Twelve impenetrable particles of unequal masses

Point particles of masses 3, 1, 1, 3, 1, 3, 2, 1, 2, 3, 3 and 3 keep that order in a hard box of length 1. H = −Σ(1/mᵢ)∂ᵢ², and ψ vanishes at every contact, so this is a billiard in a 12-simplex. Bound its ground energy E, in units of π².

Bounds are rounded outwards (lower ones down, upper ones up). Percentages come from the printed bounds.

Equal masses m are free fermions with E = 650/m, and adding mass lowers E, so 650/3 ≤ E ≤ 650.

Let s₀, …, s₁₂ be the gaps. Their product φ is positive, and its local energy Hφ/φ, whose minimum is a lower bound (Barta), is 2/(3s₀s₁) + 2/(s₁s₂) + 2/(s₂s₃) + 2/(3s₃s₄) + 2/(s₄s₅) + 2/(3s₅s₆) + 1/(s₆s₇) + 2/(s₇s₈) + 1/(s₈s₉) + 2/(3s₉s₁₀) + 2/(3s₁₀s₁₁) + 2/(3s₁₁s₁₂). Apply AM–GM with the weights (5, 6, 7, 3, 8, 3, 5, 7, 5, 4, 4, 6)/63. The resulting monomial is least at s = (5, 11, 13, 10, 11, 11, 8, 12, 12, 9, 8, 10, 6)/126, so π²E ≥ 8×63³/(5⁵·6¹²·7¹⁴·8²⁴·9¹⁵·10³⁰·11³³·12³²·13¹³·15⁵·18⁶)^(1/63), or E ≥ 214.5.

Dropping the kinetic energy of every (k + 1)-th particle turns it into a wall that may stand anywhere. A block between walls costs e/length², and by Hölder the blocks together cost at least (Σ∛e)³. Unequal blocks are triangles and tetrahedra, certified by finite elements. Their e and all cube roots are rounded down.

k | frozen particles | blocks' masses and e | cost
1 | 1, 3, 5, 7, 9, 11 | (1) 1; (3) 1/3; (3) 1/3; (1) 1; (3) 1/3; (3) 1/3 | (1 + 0.693 + 0.693 + 1 + 0.693 + 0.693)³ ≥ 108.6
1 | 2, 4, 6, 8, 10, 12 | (3) 1/3; (1) 1; (1) 1; (2) 1/2; (2) 1/2; (3) 1/3 | (0.693 + 1 + 1 + 0.793 + 0.793 + 0.693)³ ≥ 122.9
2 | 1, 4, 7, 10 | (1, 1) 5; (1, 3) 3.111; (1, 2) 3.643; (3, 3) 5/3 | (1.709 + 1.459 + 1.538 + 1.185)³ ≥ 204.4
2 | 2, 5, 8, 11 | (3) 1/3; (1, 3) 3.111; (3, 2) 2.062; (2, 3) 2.062; (3) 1/3 | (0.693 + 1.459 + 1.272 + 1.272 + 0.693)³ ≥ 156.5
2 | 3, 6, 9, 12 | (3, 1) 3.111; (3, 1) 3.111; (2, 1) 3.643; (3, 3) 5/3 | (1.459 + 1.459 + 1.538 + 1.185)³ ≥ 179.5
3 | 1, 5, 9 | (1, 1, 3) 10.12; (3, 2, 1) 8.116; (3, 3, 3) 14/3 | (2.163 + 2.009 + 1.671)³ ≥ 199.4
3 | 2, 6, 10 | (3) 1/3; (1, 3, 1) 10.83; (2, 1, 2) 8.892; (3, 3) 5/3 | (0.693 + 2.212 + 2.071 + 1.185)³ ≥ 233.8
3 | 3, 7, 11 | (3, 1) 3.111; (3, 1, 3) 7.028; (1, 2, 3) 8.116; (3) 1/3 | (1.459 + 1.915 + 2.009 + 0.693)³ ≥ 224.3
3 | 4, 8, 12 | (3, 1, 1) 10.12; (1, 3, 2) 8.346; (2, 3, 3) 5.427 | (2.163 + 2.028 + 1.757)³ ≥ 210.4

Each particle moves in k of its k + 1 rows, so E ≥ 108.6 + 122.9 ≥ 231.5, E ≥ (204.4 + 156.5 + 179.5)/2 ≥ 270.2 and E ≥ (199.4 + 233.8 + 224.3 + 210.4)/3 ≥ 289.3. From above, try Πsᵃ, with a power a for each gap.

gap | adjacent Σ1/m | a | Σ(1/m)/(2a − 1) | mean s
s₀ | 1/3 | 1 | 1/3 | 3/48.5 = 0.062
s₁ | 1/3 + 1 = 4/3 | 3/2 | 2/3 | 4/48.5 = 0.082
s₂ | 1 + 1 = 2 | 7/4 | 4/5 | 4.5/48.5 = 0.093
s₃ | 1 + 1/3 = 4/3 | 3/2 | 2/3 | 4/48.5 = 0.082
s₄ | 1/3 + 1 = 4/3 | 3/2 | 2/3 | 4/48.5 = 0.082
s₅ | 1 + 1/3 = 4/3 | 3/2 | 2/3 | 4/48.5 = 0.082
s₆ | 1/3 + 1/2 = 5/6 | 5/4 | 5/9 | 3.5/48.5 = 0.072
s₇ | 1/2 + 1 = 3/2 | 3/2 | 3/4 | 4/48.5 = 0.082
s₈ | 1 + 1/2 = 3/2 | 3/2 | 3/4 | 4/48.5 = 0.082
s₉ | 1/2 + 1/3 = 5/6 | 5/4 | 5/9 | 3.5/48.5 = 0.072
s₁₀ | 1/3 + 1/3 = 2/3 | 5/4 | 4/9 | 3.5/48.5 = 0.072
s₁₁ | 1/3 + 1/3 = 2/3 | 5/4 | 4/9 | 3.5/48.5 = 0.072
s₁₂ | 1/3 | 1 | 1/3 | 3/48.5 = 0.062

With Σ(2a + 1) = 48.5 and the fourth column's sum, Dirichlet's integral gives π²E ≤ 47.5×46.5×(229/30)/4. A polynomial factor improves on it:

degree | terms | E ≤ | excess over 289.3 | time
0 | 1 | 427.1 | 48% | 10 ms
1 | 13 | 421.1 | 46% | 10 ms
2 | 91 | 390.1 | 35% | 30 ms
3 | 455 | 380.6 | 32% | 0.9 s

So 289.3 ≤ E ≤ 380.6, where the lower bound is that of k = 3. The last trial state has the mean gaps (0.055, 0.084, 0.097, 0.085, 0.084, 0.084, 0.073, 0.088, 0.088, 0.073, 0.067, 0.067, 0.055).